Delsarte–Yudin bounds for 42 particles on a circle with the soft-core repulsion 1/(1 + (r/0.8)⁶)

N = 42 classical particles lie on the unit circle in ℝ², and r is the chord between two. The energy E sums 1/(1 + (r/0.8)⁶) over all 861 pairs, and E₀ is its minimum. Particles may coincide.

Bounds are rounded outwards (lower ones down, upper ones up). Gaps and the slack on the trial come from the printed bounds, and shares of the slack are rounded so that they add up.

Write 1/(1 + (r/0.8)⁶) as f(t), with t = x·y = 1 − r²/2. For a pair at the angle θ put P_k(t) = cos kθ. By the addition theorem, each structure factor S_k = 1 + (1/21) Σ_pairs P_k(t) is a sum of squares. For h = Σ c_k P_k,
E = 882 c₀ − 21 h(1) + Σ_pairs (f − h) + 21 Σ_(k≥1) c_k S_k,
so E₀ ≥ 882 c₀ − 21 h(1) if h ≤ f and c₁, c₂, … ≥ 0. Numerically f = 0.280 + 0.462 P₁ + 0.270 P₂ + 0.0943 P₃ − 0.0116 P₄ − 0.0481 P₅ − 0.0416 P₆ + … The negative P₄ term rules out h = f.

Linear programs find h, and interval arithmetic proves h ≤ f. The dual optimum (uncertified) gives a particle w partners at each contact point t, and its first negative S_k shows the least degree worth trying next.
degree | t (w) with w ≥ 0.01 | f(t) | lower bound | next S_k ≤ −0.002 (k ≤ 42) | seconds
1 | −0.024 (41) | 0.03 | 25 | S₂ = −40 | 0.05
2 | −1 (13.9), 0.475 (27.1) | 0.004, 0.185 | 106.3 | S₃ = −40 | 0.05
3 | −0.755 (19), 0.481 (16.7), 1 (5.3) | 0.006, 0.19, 1 | 180.54 | S₄ = −19 | 0.04
4 | −1 (5.5), −0.626 (13.4), 0.399 (15.3), 1 (6.8) | 0.004, 0.008, 0.131, 1 | 187.73 | S₇ = −15 | 0.05
7 | −0.943 (8.1), −0.57 (11), 0.401 (15.1), 1 (6.8) | 0.004, 0.008, 0.132, 1 | 187.96 | S₈ = −13 | 0.05
9 | −0.954 (6.4), −0.669 (10.9), −0.127 (2.4), 0.405 (14.4), 1 (6.9) | 0.004, 0.007, 0.022, 0.135, 1 | 188.48 | S₁₂ = −2.2 | 0.05
12 | −1 (0.41), −0.949 (6.1), −0.665 (10.9), −0.125 (2.3), 0.407 (14.4), 1 (6.9) | 0.004, 0.004, 0.007, 0.022, 0.136, 1 | 188.48 | S₁₃ = −2.2 | 0.07
16 | −0.959 (6.5), −0.655 (10.9), −0.142 (2.4), 0.415 (14.3), 1 (6.8) | 0.004, 0.007, 0.022, 0.141, 1 | 188.49 | – | 0.1

The best of 300 descents puts the particles on 5 sites, to within r = 0.02: 2 sites holding 9 and 3 sites holding 8. Pairs of sites lie at t = −0.815 (×3), −0.800 (×2), 0.304 (×4), 0.329 (×1). Its S_k start 0.0044, 0.048, 0.088, 0.045, 42, 0.0057. Its verified energy gives 188.49 ≤ E₀ ≤ 189.72. Random positions average 240.67, so the correlation energy (the amount that the upper bound saves) is 50.95. Relative to the correlation energy, the gap is 323% at degree 1, 164% at 2, 18% at 3, 3.9% at 4, 3.5% at 7, 2.4% at 9, 2.4% at 12 and 2.4% at 16.

A short certificate is exactly
h = 0.23743 + 0.3922 P₁ + 0.2355 P₂ + 0.1 P₃ + 0.0245 P₄ + 0.0041 P₇ + 0.0043 P₈ + 0.0018 P₉,
with h ≤ f proved on 23 subintervals. It has h(1) = 0.99983 against f(1) = 1, so E₀ ≥ 188.41. Its slack on the trial is 1.31. From unrounded values, the S_k supply 38.4% of that, including S₁ (2.8%), S₂ (18.1%) and S₃ (14.2%). The table shares out the rest, assigning the trial's pairs to the nearest local minimum of f − h.
t | P₁, P₂, P₃, P₄, P₇, P₈, P₉ | f | h | pairs | share of slack
−0.954 | −0.954, 0.82, −0.611, 0.346, 0.532, −0.761, 0.921 | 0.00437 | 0.00437 | 209 | 6.2%
−0.664 | −0.664, −0.118, 0.821, −0.972, −0.932, 0.89, −0.25 | 0.00706 | 0.00701 | 144 | 4.0%
−0.128 | −0.128, −0.967, 0.376, 0.871, 0.782, 0.518, −0.915 | 0.02232 | 0.02213 | 0 | 0%
0.405 | 0.405, −0.672, −0.949, −0.097, −0.221, −0.981, −0.574 | 0.13462 | 0.13457 | 352 | 49.4%
1 | 1, 1, 1, 1, 1, 1, 1 | 1.00000 | 0.99983 | 156 | 2.0%

The same h gives E₀ ≥ 0.118715N² − 0.499915N for every N.
N | lower | trial's sites × occupancy | upper
40 | 169.947 | 5×8 | 170.674
41 | 179.06 | 1×9 + 4×8 | 180.17
42 | 188.41 | 2×9 + 3×8 | 189.72
43 | 198.00 | 3×9 + 2×8 | 199.35
44 | 207.83 | 4×9 + 1×8 | 209.05

Must particles come close? If all pairs have r ≥ r₀, h ≤ f is only needed there, and degree 42 gives E ≥ 188.62 for r₀ = 0.02 and E ≥ 190.16 for r₀ = 0.05. The last exceeds the upper bound, so every ground state has a pair with r < 0.05.